Bosons with pair hopping on the kagome bilayer at filling 1

Each site of the infinite kagome bilayer (one layer directly above the other) holds any number of bosons, n = b†b. A site has 4 in-plane bonds and 1 interlayer bond.
H = −Σ_in-plane K_ij − 2 Σ_interlayer K_ij + Σ u_i, with K_ij = b_i†b_j + (3/2)b_i†²b_j² + h.c. and u = 30n(n − 1).
Bound e, the lowest energy per site at mean density ⟨n⟩ = 1.

Bounds and percentage ranges are rounded outwards (lower ends down, upper ends up). Gaps and other percentages come from the printed numbers.

Anderson's bound writes H as a sum of overlapping cluster Hamiltonians h, each at least its lowest level. A chemical potential handles the density: replacing u by v = u − 3n shifts e by −3. Each h conserves N = Σ n, so small N can be diagonalized (levels at or near the minimum are rounded down, to certified floors). For the tail of large N, h is bounded by a sum of one-site floors, since K_ij ≤ κ_i + κ_j with κ = −½n + (3/2)n².
An in-plane bond has h = −K₁₂ + (1/6)(v₁ + v₂). On |1, 1⟩, |2, 0⟩ (symmetrized) it is [−1, −2; −2, 6]. For N = 0…2 the lowest levels are 0, −1.5, −1.5312. For whole n the floor is 3.5n² − 5n ≥ 5n − 6.5 on each end, so h ≥ 5N − 13, which is at least 2 from N = 3 on.
An interlayer bond has 2 times the h of an in-plane bond.
So e ≥ 3 + 2 × (−1.5312) + 1/2 × (−3.0624) ≥ −1.594.

For the star of bonds around a site, let h be 0.79u − 20.74n at the centre, plus the mean of 0.12u − 0.33n − 2K over its 4 in-plane neighbours, plus 0.09u − 1.45n − K for its interlayer neighbour. For N = 0…9 the lowest levels are 0, −20.84, −22.422, −22.66, −22.833, −22.927, −22.9271, −21.693, −20.338, −18.809, and none is below −17.035 from there to N = 26. For whole n the floor is 19.2n² − 42.94n ≥ n − 24.74 on the centre, 0.15n² − 0.7325n ≥ n − 4.995 on each of 4 tips and 1.2n² − 3.65n ≥ n − 4.5 on one tip, so h ≥ N − 49.22, which is at least −22.22 from N = 27 on. The stars add up to H with u replaced by u − 22.52n, so e ≥ 22.52 − 22.9271 ≥ −0.408.

Trial states bound e from above. The best Gutzwiller product of one-site states that was found has n = 1. On-site energy 0 and hopping 0 give e ≤ 0.000. Products of clusters of 2 sites, holding all the interlayer bonds, give −0.147. Those of 4 sites, holding 1/4 of the in-plane bonds and all the interlayer bonds, give −0.184. A pair gas starts from n = 1 everywhere, with energy 0. Exciting a bond to (|2, 0⟩ + |0, 2⟩)/√2 costs Δ = 60, with matrix element τ = 2 and 4 on in-plane and interlayer bonds. Let ψ be the square root of a distribution that excites disjoint bonds with weight y² each, y = 0.033 and 0.066. As ψ ≥ 0 and no off-diagonal element of H is positive, other hops can be dropped, and a bond that is excited with probability w adds at most w(Δ − 2τ/y). The monomer–dimer recursion gives w ≥ 0.001071 and 0.004300. With 2 and 1/2 bonds per site that adds at most −0.262, so e ≤ −0.262.

In the table, a cluster's bonds first have equal weights within a class, each with its share of its ends. Then each u, n and bond gets its own weight. The chemical potential is optimized for every entry. Sectors up to the listed N (lower for a row's smaller clusters) are certified one by one, on symmetric states, which hold the lowest level by Perron–Frobenius. A star's rim is the bonds among its tips. An asterisk means that the tail's floor is reached, so a higher N could do better. Gaps from the reweighted bounds to −0.262 are relative to T = 0.520, the size of the retained hopping energy in the pair gas.
clusters | sites | N ≤ | states in the largest sector | e ≥ (equal) | e ≥ (reweighted) | gap | seconds
bonds | 2, 2 | 24 | 13 | −1.594 | −1.594 | 256% | 0.3
triangles + interlayer bonds | 3, 2 | 6 | 7 | −1.132 | −1.122 | 165% | 0.1
4-rings | 4 | 8 | 45 | −0.851 | −0.851 | 113% | 0.09
stars | 6 | 23 | 6897 | −0.534 | −0.408* | 28% | 8
stars with their rims | 6 | 23 | 14945 | −0.633 | −0.408* | 28% | 16

For the stars, leaving the weights of n or of u unoptimized gives −0.458 or −0.534. With all weights free, also making equivalent sites agree on every P(n) up to n = 4 gives −0.406. Thus −0.406 ≤ e ≤ −0.262, and the Gutzwiller bound is too high by 50% to 79% of T.

With the hopping scaled by s, using reweighted 4-rings (the Gutzwiller bound stays at 0):
s | e ≥
1/4 | −0.044
1/2 | −0.185
3/4 | −0.444
5/4 | −1.459
As e is concave in s, the true hopping energy at s = 1 is at least (−1.459 + 0.262)/0.25 = −4.788 and at most (−0.262 + 0.044)/0.75 < −0.290.